A one-dimensional mixture of one Bose gas and one Fermi gas with contact repulsion

Spinless particles fill an infinite line, with ħ = 1, total density 1 and pair potentials λc δ(x − x′). We bound the ground-state energy per particle, E, at λ = 0.02, 0.1, 0.5 and 10.

Species | Density | Mass | c with A | c with B
A (boson) | 0.6 | 1 | 4 | 1
B (fermion) | 0.4 | 1 | 1 | –

Bounds on E and e(γ) are rounded outwards (lower ones down, upper ones up). Gaps come from the printed numbers.

A Lieb–Liniger gas of density n, inverse mass μ and coupling g has the energy density μn³e(γ)/2, with γ = g/(μn). Here e rises from γ at weak coupling to π²/3, and is enclosed from its integral equation, at the unrounded γ. The lowest state of any symmetry is bosonic, so this is a lower bound for any set of species that share μ and g. Split H into such pieces, where the μ's of those that hold a species add to at most its 1/mass, and the g's of those that hold a pair to at most its λc. The pieces' energies add to a lower bound. Like fermions never meet, so their coupling counts as ∞.

λ | Piece | n | μ | g | γ | e(γ) ≥ | Energy
0.02 | AB | 1 | 0.015 | 0.02 | 1.33 | 0.79234 | 0.005943
0.02 | A | 0.6 | 0.985 | 0.06 | 0.102 | 0.088461 | 0.009410
0.02 | B | 0.4 | 0.985 | ∞ | ∞ | 3.2898 | 0.103694
So E ≥ 0.11904.
0.1 | AB | 1 | 0.074 | 0.1 | 1.35 | 0.80009 | 0.02960
0.1 | A | 0.6 | 0.926 | 0.3 | 0.540 | 0.39024 | 0.03903
0.1 | B | 0.4 | 0.926 | ∞ | ∞ | 3.2898 | 0.09748
So E ≥ 0.1661.
0.5 | AB | 1 | 0.25 | 0.5 | 2.00 | 1.050 | 0.1313
0.5 | A | 0.6 | 0.75 | 1.5 | 3.33 | 1.435 | 0.1162
0.5 | B | 0.4 | 0.75 | ∞ | ∞ | 3.289 | 0.0789
So E ≥ 0.326.
10 | AB | 1 | 1 | 10 | 10.0 | 2.310 | 1.1550
So E ≥ 1.155. Unused coupling: AA 30.

From above, a group of species shares one Lieb–Liniger wavefunction, with μ averaged over its particles and g over its pairs. Groups that overlap are independent, and add the mean field λc n n′ for each two of their species. Separate domains divide the line; n is then the density inside one, and its energy is weighted by its share.

λ | Group | Domain (share) | n | μ | g | γ | e(γ) ≤ | Energy
0.02 | A | 1 (1) | 0.6 | 1 | 0.08 | 0.133 | 0.113827 | 0.0122933
0.02 | B | 1 (1) | 0.4 | 1 | ∞ | ∞ | 3.28987 | 0.1052758
Mean field adds 0.0048000, so E ≤ 0.12237.
0.1 | A | 1 (1) | 0.6 | 1 | 0.4 | 0.667 | 0.4641 | 0.05012
0.1 | B | 1 (1) | 0.4 | 1 | ∞ | ∞ | 3.290 | 0.10528
Mean field adds 0.02400, so E ≤ 0.1794.
0.5 | A | 1 (1) | 0.6 | 1 | 2 | 3.33 | 1.436 | 0.1551
0.5 | B | 1 (1) | 0.4 | 1 | ∞ | ∞ | 3.290 | 0.1053
Mean field adds 0.1200, so E ≤ 0.381.
10 | A | 1 (0.59) | 60/59 | 1 | 40 | 39.3 | 2.9802 | 0.9246
10 | B | 2 (0.41) | 40/41 | 1 | ∞ | ∞ | 3.2899 | 0.6263
So E ≤ 1.551.

Method | λ = 0.02 | λ = 0.1 | λ = 0.5 | λ = 10
E ≥, pieces of one species (0.01 s per λ) | 0.11756 | 0.1553 | 0.260 | 0.440
E ≥, pieces of up to two species (0.02 s) | 0.11904 | 0.1661 | 0.326 | 1.155
E ≤, all independent | 0.12237 | 0.1794 | 0.381 | 2.841
E ≤, one group | 1.64494 | 1.6450 | 1.645 | 1.645
E ≤, all apart | 0.23126 | 0.4117 | 0.808 | 1.551
E ≤, best grouping | 0.12237 | 0.1794 | 0.381 | 1.551
best gap/upper bound | 2.7% | 7.4% | 14% | 26%